H in a cavity of radius 30 and in an electric field of 0.001, m = 2: a moment bootstrap for the energy, and which identities to add

An electron moves at distance r from a nucleus of charge 1 fixed at the origin. An electric field of 0.001 is parallel to z. A hard wall confines it to r ≤ 30. E is the lowest level with angular momentum 2 about the z axis. In atomic units
  H = −∇²/2 + V, with V = z/1000 − 1/r.
A large variational calculation gives E ≈ −0.0562185 (computed). The task is to prove a lower bound without a basis set.

The configurations are |z| ≤ r with r ≤ 30. The lowest state is unique and has no nodes beyond those that its symmetry forces, so it is χ times a function of r and z, where χ = (x + iy)². As ∇²χ = 0, ∇²(χf) = χΔf, where Δf = ∇²f + 2∇χ·∇f/χ. Then
  |∇r|² = 1, |∇z|² = 1, ∇r·∇z = z/r, Δr = 6/r, Δz = 0.

Let ψ be the lowest state, ⟨X⟩ the mean of X with weight |ψ|², and g = ∇ ln(ψ/χ). For any function f, ⟨f(H − E)⟩ = 0, which after integrating by parts reads
  ⟨f|g|²/2 + f(V − E) − Δf/4⟩ = 0.
For any vector field Y, integrating by parts gives
  ⟨Y·g + div Y/2⟩ = 0,
where div includes the weight |χ|², so that div(h∇v) = ∇h·∇v + hΔv. Here Y and ∇f must stay bounded near the charges, have no jumps, and grow at most like a power, so that no boundary term is left. The bootstrap keeps a few of these identities, forgets that they come from a wave function, and allows any probability distribution of the configuration and of g that satisfies them. The bound is the lowest energy of any allowed distribution. An identity that this distribution already satisfies can't improve it alone. One that it violates may not either, if other distributions tie with it. To prove a bound, add the identities with multipliers, so that f and Y become sums. Completing the square in g gives
  ⟨f(V − E) − Δf/4 + div Y/2 − |Y|²/(2f)⟩ ≤ 0, provided that f ≥ 0.
So if the function in these brackets is nowhere negative with E₀ in place of E, then (E − E₀)⟨f⟩ ≥ 0, and E ≥ E₀. “Proved” means that this was verified rigorously for all configurations by Bernstein subdivision. Proved bounds are rounded down, and the gaps and their percentages come from the bounds and E as printed. Limits are for ε → 0⁺, and a vanishing probability can still add to a mean that is large there. The distributions are rounded, so they meet even the kept identities only to within about 3% of their terms.

Each round scans a list of 29 simple identities for single additions, taking each f with its matching Y. It also looks for groups, by adding all the identities up to some degree and, if they gain, dropping the least useful in turn. It sets aside additions that gain too little, are numerically doubtful, or would bring more than 6 new identities or 17 in all. Of the rest it keeps the one with the largest estimate of ln(old gap/new gap)/(n + 1), even if another has a better bound. Here n is the number of identities added, and the gap is to the computed E. Any other additions shown are picked afterwards, and only if their bounds are worse and don't nearly tie. The tests on the distributions also come afterwards, and play no part in the choice.

Start with (1) and (2):
  (1) f = 1: ⟨|g|²⟩/2 + ⟨z⟩/1000 − ⟨1/r⟩ − E = 0.
  (2) Y = ∇r: ⟨∇r·g⟩ + 3⟨1/r⟩ = 0.
With f = 1 and Y = 0.334∇r, E ≥ −0.086 is proved, which leaves a gap of 0.030 to the computed E.
The allowed distribution with the lowest energy is about this one (computed), which no wave function has:
  probability 1 at r = 30, z = −30 (at the wall, along −z), with g = −0.334∇r
  probability 0.078ε at r = ε, z = 0 (at the origin, at 90° to +z), with g = −0.334∇r

Round 1. Some of the candidate identities, tested on this distribution with E = −0.086:
  (3) Y = r∇z: ⟨r∇z·g⟩ + ⟨z/r⟩/2 = 0.
    Here the left side is 10.0 − 0.5 ≈ 9.5.
  (4) Y = r∇r: ⟨r∇r·g⟩ + 7/2 = 0.
    Here the left side is −10.0 + 3.5 ≈ −6.5.
  (5) Y = z∇r: ⟨z∇r·g⟩ + 7⟨z/r⟩/2 = 0.
    Here the left side is 10.0 − 3.5 ≈ 6.5.
  (6) Y = z∇z: ⟨z∇z·g⟩ + 1/2 = 0.
    Here the left side is −10.0 + 0.5 ≈ −9.5.
  (7) f = z: ⟨z|g|²⟩/2 + ⟨z²⟩/1000 − ⟨z/r⟩ − E⟨z⟩ = 0.
    Here the left side is −1.67 + 0.90 + 1.00 − 2.58 ≈ −2.35.
Adding identities to those kept so far would give (computed):
  (3): E ≥ −0.0600
  (4): E ≥ −0.0671
  (5): E ≥ −0.0671
  (3) and (4): E ≥ −0.0569
  (6): E ≥ −0.0637
  (5) and (7): E ≥ −0.0669
Keep (3) and (4). With f = 1 and Y = (0.3438 − 0.0012r)∇r + 0.0035r∇z, E ≥ −0.05692 is proved, which leaves a gap of 0.00070.

Round 2. Some of the candidate identities:
  (8) Y = ∇z: ⟨∇z·g⟩ = 0.
Adding identities to those kept so far would give (computed):
  (5), (7) and (8): E ≥ −0.05636
  (8): E ≥ −0.05655
  (6): E ≥ −0.05668
Keep (5), (7) and (8). Leaving one of them out would give, for example (computed):
  (5) and (7) alone: E ≥ −0.05655
  (5) and (8) alone: E ≥ −0.05652
  (7) and (8) alone: E ≥ −0.05652
With f = 1 + 0.0076z and Y = (0.3347 − 0.00032r + 0.004z)∇r + (0.0216 + 0.00159r)∇z, E ≥ −0.056367 is proved, which leaves a gap of 0.00015.

Round 3. Some of the candidate identities:
  (9) f = r: ⟨r|g|²⟩/2 − 3⟨1/r⟩/2 − 1 + ⟨rz⟩/1000 − E⟨r⟩ = 0.
  (10) Y = r³∇r: ⟨r³∇r·g⟩ + 9⟨r²⟩/2 = 0.
Adding identities to those kept so far would give (computed):
  (9): no gain (meaning under about 1% of what is left to gain)
  (6): E ≥ −0.056347
  (10): E ≥ −0.056319
Keep (10). With f = 1 + 0.0057z and Y = (0.33372 − 0.000252r + 0.003z − 0.0000002r³)∇r + (0.01716 + 0.00198r)∇z, E ≥ −0.056322 is proved, which leaves a gap of 0.00010.

Round 4. Some of the candidate identities:
  (11) f = z²: ⟨z²|g|²⟩/2 − 1/2 − ⟨z²/r⟩ + ⟨z³⟩/1000 − E⟨z²⟩ = 0.
  (12) Y = rz∇r: ⟨rz∇r·g⟩ + 4⟨z⟩ = 0.
  (13) f = rz: ⟨rz|g|²⟩/2 − 2⟨z/r⟩ − ⟨z⟩ + ⟨rz²⟩/1000 − E⟨rz⟩ = 0.
Adding identities to those kept so far would give (computed):
  (12) and (13): E ≥ −0.056313
  (9): E ≥ −0.056314
  (6), (11), (12) and (13): E ≥ −0.056295
Keep (6), (11), (12) and (13). Leaving one of them out would give, for example (computed):
  (6), (11) and (12) alone: E ≥ −0.056301
  (6), (11) and (13) alone: E ≥ −0.056303
With f = 1 + 0.00285z + 0.000106rz − 0.00001z² and Y = (0.33347 − 0.000203r + 0.0023z + 0.00004rz − 0.0000002r³)∇r + (0.0177 + 0.001821r − 0.00007z)∇z, E ≥ −0.056297 is proved, which leaves a gap of 0.000079.
One more round was tried, but did not end in a better proved bound.

With 12 identities, the gap is 0.26% of the first one.